From DQG towards DQG+T1+T2, one inequality at a time: isocyanoketene (C₃HNO) with C2–N at 1.6 Å, (4e, 4o)

The model geometry is planar Cs, with these bond lengths in Å: C1–O 1.16; C1–C2 1.30; C2–N 1.36; C3–N 1.16; C2–H 1.09. Angles: O–C1–C2 180°, C2–N–C3 180°, N–C2–C1 124°, H–C2–C1 120°. From there C2–N is set to 1.6 Å, the pieces moving rigidly. H is the Coulomb Hamiltonian of 4 electrons in the 4 natural orbitals of a ¹A′ CASSCF/6-31G solution, with 15 inner orbitals (12 a′, 3 a″) kept full. This finite model is defined by its integrals in double precision, and its lower bounds say nothing about the continuum.

Orbitals (Cs labels; main atomic weights):
1 (a′): σ(C2–H); H 1s 39%, C2 2p 36%
2 (a′): σ(C2–N); N 2p 40%, C2 2p 34%
3 (a′): σ*(C2–N); C2 2p 36%, C2 2s 21%, N 2p 21%
4 (a′): σ*(C2–H); H 1s 56%, C2 2p 28%

The determinant Φ with occupations |2200⟩ lies at −243.2579 hartree. E is H's lowest singlet eigenvalue, in millihartree (mEh) from there, and −E will be called the correlation energy. Starting from the DQG lower bound, how much does each short violated inequality of type T1 or T2 buy?

Energy bounds are rounded outwards (lower ones down, upper ones up). The gaps and percentages that follow come from the printed numbers, and are rounded up where marked ≤.

⟨H⟩ is linear in the one- and two-electron density matrices (the moments), so its minimum under conditions that every state obeys is a lower bound, here certified in interval arithmetic. The minimizing moments are called the optimum. With annihilators a, occupations n = a†a and their total N, ⟨B†B⟩ ≥ 0 for any linear combination B of monomials aa (D), a†a† (Q) or a†a (G). For aaa (T1) or a†aa (T2), the three-electron terms cancel in ⟨B†B + BB†⟩ ≥ 0. The moments are spin-invariant, and obey the sum rules ⟨X(N − 4)⟩ = ⟨XS_z⟩ = 0 for X = 1 or a†a.

Full CI (20 ¹A′ functions) gives a state Ψ with the leading weights |2200⟩ 0.978, |2020⟩ 0.012, |0202⟩ 0.0062, |1102⟩ 0.0011, |0211⟩ 0.00098, |2011⟩ 0.00054 and occupations 1.983, 1.972, 0.028, 0.017. Ψ proves E ≤ −38.7008 and is numerically exact, so a lower bound's gap to that is its own slack. DQG gives E ≥ −39.552, a gap of 2.2% of the correlation energy, and DQG+T1+T2 gives E ≥ −38.7009 (≤ 0.00026%, in 0.1 s). Each step below finds a few monomials that expose a violation in the last optimum, imposes the condition on all their combinations (a small block of its matrix), and minimizes again. Progress is given as a share of the way from DQG to DQG+T1+T2. Moments are uncertified, and those of the DQG optimum include the occupations 1.982, 1.972, 0.029, 0.018.

Step 1. The optimum violates T1 on orbitals 1 [σ(C2–H)], 2 [σ(C2–N)], 3 [σ*(C2–N)] and 4 [σ*(C2–H)]. Take B₁ = a₄↑a₂↓a₂↑, B₂ = a₄↑a₁↓a₁↑ and B₃ = a₃↑a₂↑a₁↓ (braces are anticommutators).
rounded mean of | Ψ | DQG
{B₁†, B₁} = n₂↑n₂↓n₄↑ + (1−n₂↑)(1−n₂↓)(1−n₄↑) = 1 − n₂↑ − n₂↓ − n₄↑ + n₂↑n₂↓ + n₂↑n₄↑ + n₂↓n₄↑ | 0.0192 | 0.0186
{B₂†, B₂} = n₁↑n₁↓n₄↑ + (1−n₁↑)(1−n₁↓)(1−n₄↑) | 0.0011 | 0.0012
{B₃†, B₃} = n₁↓n₂↑n₃↑ + (1−n₁↓)(1−n₂↑)(1−n₃↑) | 0.0008 | 0.0006
{B₁†, B₂} = [n₄↑ + (1−n₄↑)]a†₂↑a†₂↓a₁↓a₁↑ = a†₂↑a†₂↓a₁↓a₁↑ | 0.0018 | 0.0029
{B₁†, B₃} = −[n₂↑ + (1−n₂↑)]a†₂↓a†₄↑a₃↑a₁↓ = −a†₂↓a†₄↑a₃↑a₁↓ | 0.0011 | 0.0024
{B₂†, B₃} = −[n₁↓ + (1−n₁↓)]a†₁↑a†₄↑a₃↑a₂↑ = −a†₁↑a†₄↑a₃↑a₂↑ | −0.0007 | −0.0008
For B = B₁ − 2B₂ − 3B₃, the last column gives ⟨B†B + BB†⟩ = 0.0186 + 4×0.0012 + 9×0.0006 − 4×0.0029 − 6×0.0024 − 12×0.0008 = −0.0068, against 0.0086 in Ψ. Then E ≥ −39.002, up by 0.550, and 65% of the way.

Step 2. The optimum violates T1 on orbitals 1 [σ(C2–H)], 2 [σ(C2–N)], 3 [σ*(C2–N)] and 4 [σ*(C2–H)]. Take B₁ = a₃↑a₁↓a₁↑ and B₂ = a₄↓a₂↑a₁↑.
rounded mean of | Ψ | after step 1
{B₁†, B₁} = n₁↑n₁↓n₃↑ + (1−n₁↑)(1−n₁↓)(1−n₃↑) = 1 − n₁↑ − n₁↓ − n₃↑ + n₁↑n₁↓ + n₁↑n₃↑ + n₁↓n₃↑ | 0.01924 | 0.01884
{B₂†, B₂} = n₁↑n₂↑n₄↓ + (1−n₁↑)(1−n₂↑)(1−n₄↓) | 0.00017 | −0.00004
{B₁†, B₂} = [n₁↑ + (1−n₁↑)]a†₁↓a†₃↑a₄↓a₂↑ = a†₁↓a†₃↑a₄↓a₂↑ | −0.00173 | −0.00134
The last column's −0.00004 for B₂ is already impossible, and the cross term makes it worse. For B = B₁ + 9B₂, ⟨B†B + BB†⟩ = 0.01884 − 81×0.00004 − 18×0.00134 = −0.00852, against 0.00187 in Ψ. Then E ≥ −38.994, up by 0.008, and 66% of the way.

Step 3. The optimum violates T1 on orbitals 1 [σ(C2–H)], 2 [σ(C2–N)], 3 [σ*(C2–N)] and 4 [σ*(C2–H)]. Take B₁ = a₄↓a₄↑a₂↑, B₂ = a₄↓a₃↑a₁↑ and B₃ = a₄↓a₃↑a₂↑.
rounded mean of | Ψ | after step 2
{B₁†, B₁} = n₂↑n₄↑n₄↓ + (1−n₂↑)(1−n₄↑)(1−n₄↓) = 1 − n₂↑ − n₄↑ − n₄↓ + n₂↑n₄↑ + n₂↑n₄↓ + n₄↑n₄↓ | 0.01928 | 0.01891
{B₂†, B₂} = n₁↑n₃↑n₄↓ + (1−n₁↑)(1−n₃↑)(1−n₄↓) | 0.00100 | 0.00111
{B₃†, B₃} = n₂↑n₃↑n₄↓ + (1−n₂↑)(1−n₃↑)(1−n₄↓) | 0.00077 | 0.00077
{B₁†, B₂} = [n₄↓ + (1−n₄↓)]a†₂↑a†₄↑a₃↑a₁↑ = a†₂↑a†₄↑a₃↑a₁↑ | −0.00279 | −0.00342
{B₁†, B₃} = [n₂↑n₄↓ − (1−n₂↑)(1−n₄↓)]a†₄↑a₃↑ = −(1 − n₂↑ − n₄↓)a†₄↑a₃↑ | 0.00350 | 0.00369
{B₂†, B₃} = [n₃↑n₄↓ − (1−n₃↑)(1−n₄↓)]a†₁↑a₂↑ = −(1 − n₃↑ − n₄↓)a†₁↑a₂↑ | −0.00035 | −0.00027
For B = B₁ + 2B₂ − 3B₃, the last column gives ⟨B†B + BB†⟩ = 0.01891 + 4×0.00111 + 9×0.00077 − 4×0.00342 − 6×0.00369 + 12×0.00027 = −0.00230, against 0.00225 in Ψ. Then E ≥ −38.973, up by 0.021, and 68% of the way.

Step 4. The optimum violates T1 on orbitals 1 [σ(C2–H)], 2 [σ(C2–N)], 3 [σ*(C2–N)] and 4 [σ*(C2–H)]. Take B₁ = a₄↓a₄↑a₃↑, B₂ = a₃↑a₁↓a₁↑, B₃ = a₃↑a₂↓a₁↑ and B₄ = a₄↑a₁↓a₁↑.
rounded mean of | Ψ | after step 3
{B₁†, B₁} = n₃↑n₄↑n₄↓ + (1−n₃↑)(1−n₄↑)(1−n₄↓) = 1 − n₃↑ − n₄↑ − n₄↓ + n₃↑n₄↑ + n₃↑n₄↓ + n₄↑n₄↓ | 0.97762 | 0.97744
{B₂†, B₂} = n₁↑n₁↓n₃↑ + (1−n₁↑)(1−n₁↓)(1−n₃↑) | 0.01924 | 0.01921
{B₃†, B₃} = n₁↑n₂↓n₃↑ + (1−n₁↑)(1−n₂↓)(1−n₃↑) | 0.00103 | 0.00117
{B₄†, B₄} = n₁↑n₁↓n₄↑ + (1−n₁↑)(1−n₁↓)(1−n₄↑) | 0.00112 | 0.00112
{B₁†, B₂} = [n₃↑ + (1−n₃↑)]a†₄↑a†₄↓a₁↓a₁↑ = a†₄↑a†₄↓a₁↓a₁↑ | −0.07924 | −0.07857
{B₁†, B₃} = [n₃↑ + (1−n₃↑)]a†₄↑a†₄↓a₂↓a₁↑ = a†₄↑a†₄↓a₂↓a₁↑ | 0.02325 | 0.02605
{B₁†, B₄} = −[n₄↑ + (1−n₄↑)]a†₃↑a†₄↓a₁↓a₁↑ = −a†₃↑a†₄↓a₁↓a₁↑ | 0.02204 | 0.02354
{B₂†, B₃} = [n₁↑n₃↑ − (1−n₁↑)(1−n₃↑)]a†₁↓a₂↓ = −(1 − n₁↑ − n₃↑)a†₁↓a₂↓ | −0.00320 | −0.00331
{B₂†, B₄} = [n₁↑n₁↓ − (1−n₁↑)(1−n₁↓)]a†₃↑a₄↑ = −(1 − n₁↑ − n₁↓)a†₃↑a₄↑ | −0.00408 | −0.00433
{B₃†, B₄} = [n₁↑ + (1−n₁↑)]a†₂↓a†₃↑a₄↑a₁↓ = a†₂↓a†₃↑a₄↑a₁↓ | 0.00050 | 0.00050
For B = B₁ − 8B₂ − 22B₃ − 32B₄, the last column gives ⟨B†B + BB†⟩ = 0.97744 + 64×0.01921 + 484×0.00117 + 1024×0.00112 + 16×0.07857 − 44×0.02605 − 64×0.02354 − 352×0.00331 − 512×0.00433 + 1408×0.00050 = −0.15368, against 0.17730 in Ψ. Then E ≥ −38.959, up by 0.014, and 70% of the way.

Step 5. The optimum violates T1 on orbitals 1 [σ(C2–H)], 2 [σ(C2–N)], 3 [σ*(C2–N)] and 4 [σ*(C2–H)]. Take B₁ = a₄↑a₂↓a₂↑, B₂ = a₃↑a₂↓a₁↑ and B₃ = a₄↑a₁↓a₁↑.
rounded mean of | Ψ | after step 4
{B₁†, B₁} = n₂↑n₂↓n₄↑ + (1−n₂↑)(1−n₂↓)(1−n₄↑) = 1 − n₂↑ − n₂↓ − n₄↑ + n₂↑n₂↓ + n₂↑n₄↑ + n₂↓n₄↑ | 0.01925 | 0.01915
{B₂†, B₂} = n₁↑n₂↓n₃↑ + (1−n₁↑)(1−n₂↓)(1−n₃↑) | 0.00103 | 0.00115
{B₃†, B₃} = n₁↑n₁↓n₄↑ + (1−n₁↑)(1−n₁↓)(1−n₄↑) | 0.00112 | 0.00111
{B₁†, B₂} = [n₂↓ + (1−n₂↓)]a†₂↑a†₄↑a₃↑a₁↑ = a†₂↑a†₄↑a₃↑a₁↑ | −0.00279 | −0.00328
{B₁†, B₃} = [n₄↑ + (1−n₄↑)]a†₂↑a†₂↓a₁↓a₁↑ = a†₂↑a†₂↓a₁↓a₁↑ | 0.00183 | 0.00139
{B₂†, B₃} = [n₁↑ + (1−n₁↑)]a†₂↓a†₃↑a₄↑a₁↓ = a†₂↓a†₃↑a₄↑a₁↓ | 0.00050 | 0.00067
For B = B₁ + 4B₂ − 3B₃, the last column gives ⟨B†B + BB†⟩ = 0.01915 + 16×0.00115 + 9×0.00111 − 8×0.00328 − 6×0.00139 − 24×0.00067 = −0.00312, against 0.00051 in Ψ. Then E ≥ −38.948, up by 0.011, and 71% of the way.

Step 6. The optimum violates T1 on orbitals 1 [σ(C2–H)], 3 [σ*(C2–N)] and 4 [σ*(C2–H)]. Take B₁ = a₃↓a₃↑a₁↑, B₂ = a₄↑a₃↓a₁↑ and B₃ = a₄↑a₃↑a₁↓.
rounded mean of | Ψ | after step 5
{B₁†, B₁} = n₁↑n₃↑n₃↓ + (1−n₁↑)(1−n₃↑)(1−n₃↓) = 1 − n₁↑ − n₃↑ − n₃↓ + n₁↑n₃↑ + n₁↑n₃↓ + n₃↑n₃↓ | 0.01929 | 0.01921
{B₂†, B₂} = n₁↑n₃↓n₄↑ + (1−n₁↑)(1−n₃↓)(1−n₄↑) | 0.00077 | 0.00075
{B₃†, B₃} = n₁↓n₃↑n₄↑ + (1−n₁↓)(1−n₃↑)(1−n₄↑) | 0.00018 | 0.00009
{B₁†, B₂} = −[n₁↑n₃↓ − (1−n₁↑)(1−n₃↓)]a†₃↑a₄↑ = (1 − n₁↑ − n₃↓)a†₃↑a₄↑ | 0.00350 | 0.00362
{B₁†, B₃} = [n₃↑ + (1−n₃↑)]a†₁↑a†₃↓a₄↑a₁↓ = a†₁↑a†₃↓a₄↑a₁↓ | −0.00036 | −0.00039
{B₂†, B₃} = [n₄↑ + (1−n₄↑)]a†₁↑a†₃↓a₃↑a₁↓ = a†₁↑a†₃↓a₃↑a₁↓ | 0.00003 | 0.00013
For B = B₁ − 4B₂ + 4B₃, the last column gives ⟨B†B + BB†⟩ = 0.01921 + 16×0.00075 + 16×0.00009 − 8×0.00362 − 8×0.00039 − 32×0.00013 = −0.00359, against 0.00265 in Ψ. Then E ≥ −38.934, up by 0.014, and 73% of the way.

Step 7. The optimum violates T1 on orbitals 1 [σ(C2–H)], 2 [σ(C2–N)], 3 [σ*(C2–N)] and 4 [σ*(C2–H)]. Take B₁ = a₄↑a₃↓a₃↑, B₂ = a₄↑a₂↓a₂↑, B₃ = a₄↑a₁↓a₁↑ and B₄ = a₄↑a₂↓a₁↑.
rounded mean of | Ψ | after step 6
{B₁†, B₁} = n₃↑n₃↓n₄↑ + (1−n₃↑)(1−n₃↓)(1−n₄↑) = 1 − n₃↑ − n₃↓ − n₄↑ + n₃↑n₃↓ + n₃↑n₄↑ + n₃↓n₄↑ | 0.97762 | 0.97758
{B₂†, B₂} = n₂↑n₂↓n₄↑ + (1−n₂↑)(1−n₂↓)(1−n₄↑) | 0.01925 | 0.01911
{B₃†, B₃} = n₁↑n₁↓n₄↑ + (1−n₁↑)(1−n₁↓)(1−n₄↑) | 0.00112 | 0.00117
{B₄†, B₄} = n₁↑n₂↓n₄↑ + (1−n₁↑)(1−n₂↓)(1−n₄↑) | 0.00081 | 0.00082
{B₁†, B₂} = [n₄↑ + (1−n₄↑)]a†₃↑a†₃↓a₂↓a₂↑ = a†₃↑a†₃↓a₂↓a₂↑ | −0.11029 | −0.11045
{B₁†, B₃} = [n₄↑ + (1−n₄↑)]a†₃↑a†₃↓a₁↓a₁↑ = a†₃↑a†₃↓a₁↓a₁↑ | −0.01555 | −0.01759
{B₁†, B₄} = [n₄↑ + (1−n₄↑)]a†₃↑a†₃↓a₂↓a₁↑ = a†₃↑a†₃↓a₂↓a₁↑ | −0.01606 | −0.01570
{B₂†, B₃} = [n₄↑ + (1−n₄↑)]a†₂↑a†₂↓a₁↓a₁↑ = a†₂↑a†₂↓a₁↓a₁↑ | 0.00183 | 0.00172
{B₂†, B₄} = [n₂↓n₄↑ − (1−n₂↓)(1−n₄↑)]a†₂↑a₁↑ = −(1 − n₂↓ − n₄↑)a†₂↑a₁↑ | 0.00354 | 0.00356
{B₃†, B₄} = [n₁↑n₄↑ − (1−n₁↑)(1−n₄↑)]a†₁↓a₂↓ = −(1 − n₁↑ − n₄↑)a†₁↓a₂↓ | 0.00056 | 0.00066
For B = B₁ + 9B₂ + 14B₃ − 30B₄, the last column gives ⟨B†B + BB†⟩ = 0.97758 + 81×0.01911 + 196×0.00117 + 900×0.00082 − 18×0.11045 − 28×0.01759 + 60×0.01570 + 252×0.00172 − 540×0.00356 − 840×0.00066 = −0.08917, against 0.10753 in Ψ. Then E ≥ −38.906, up by 0.028, and 76% of the way.

Step 8. The optimum violates T1 on orbitals 1 [σ(C2–H)], 2 [σ(C2–N)], 3 [σ*(C2–N)] and 4 [σ*(C2–H)]. Take B₁ = a₄↓a₄↑a₁↑, B₂ = a₄↓a₃↑a₁↑ and B₃ = a₄↑a₃↑a₂↓.
rounded mean of | Ψ | after step 7
{B₁†, B₁} = n₁↑n₄↑n₄↓ + (1−n₁↑)(1−n₄↑)(1−n₄↓) = 1 − n₁↑ − n₄↑ − n₄↓ + n₁↑n₄↑ + n₁↑n₄↓ + n₄↑n₄↓ | 0.001158 | 0.001213
{B₂†, B₂} = n₁↑n₃↑n₄↓ + (1−n₁↑)(1−n₃↑)(1−n₄↓) | 0.000999 | 0.001065
{B₃†, B₃} = n₂↓n₃↑n₄↑ + (1−n₂↓)(1−n₃↑)(1−n₄↑) | 0.000168 | 0.000163
{B₁†, B₂} = [n₁↑n₄↓ − (1−n₁↑)(1−n₄↓)]a†₄↑a₃↑ = −(1 − n₁↑ − n₄↓)a†₄↑a₃↑ | −0.000947 | −0.001062
{B₁†, B₃} = −[n₄↑ + (1−n₄↑)]a†₁↑a†₄↓a₃↑a₂↓ = −a†₁↑a†₄↓a₃↑a₂↓ | −0.000236 | −0.000241
{B₂†, B₃} = [n₃↑ + (1−n₃↑)]a†₁↑a†₄↓a₄↑a₂↓ = a†₁↑a†₄↓a₄↑a₂↓ | 0.000349 | 0.000380
For B = B₁ + 2B₂ − 2B₃, the last column gives ⟨B†B + BB†⟩ = 0.001213 + 4×0.001065 + 4×0.000163 − 4×0.001062 + 4×0.000241 − 8×0.000380 = −0.000199, against 0.000190 in Ψ. Then E ≥ −38.900, up by 0.006, and 77% of the way.

Some later steps, taken in the same way:
step | type | the block's lowest eigenvalue | E ≥ | of the way | gap over −E
10 | T1 | −0.000073 | −38.892 | 78% | 0.49%
15 | T1 | −0.000041 | −38.870 | 80% | 0.44%
20 | T1 | −0.000014 | −38.851 | 82% | 0.39%
30 | T1 | −0.000010 | −38.836 | 84% | 0.35%
34 | T1 | −0.000009 | −38.832 | 85% | 0.34%

At step 10, withdrawing the block of step 1, 2, 3, 4, 5, 6, 7 or 8 would cost 0.041, under 0.001, under 0.001, 0.055, 0.003, 0.010, 0.039 or 0.006 mEh. After step 34 the search finds nothing more to add. After step 34, the whole matrices still have an eigenvalue of −0.00016 in T1 and −0.00030 in T2.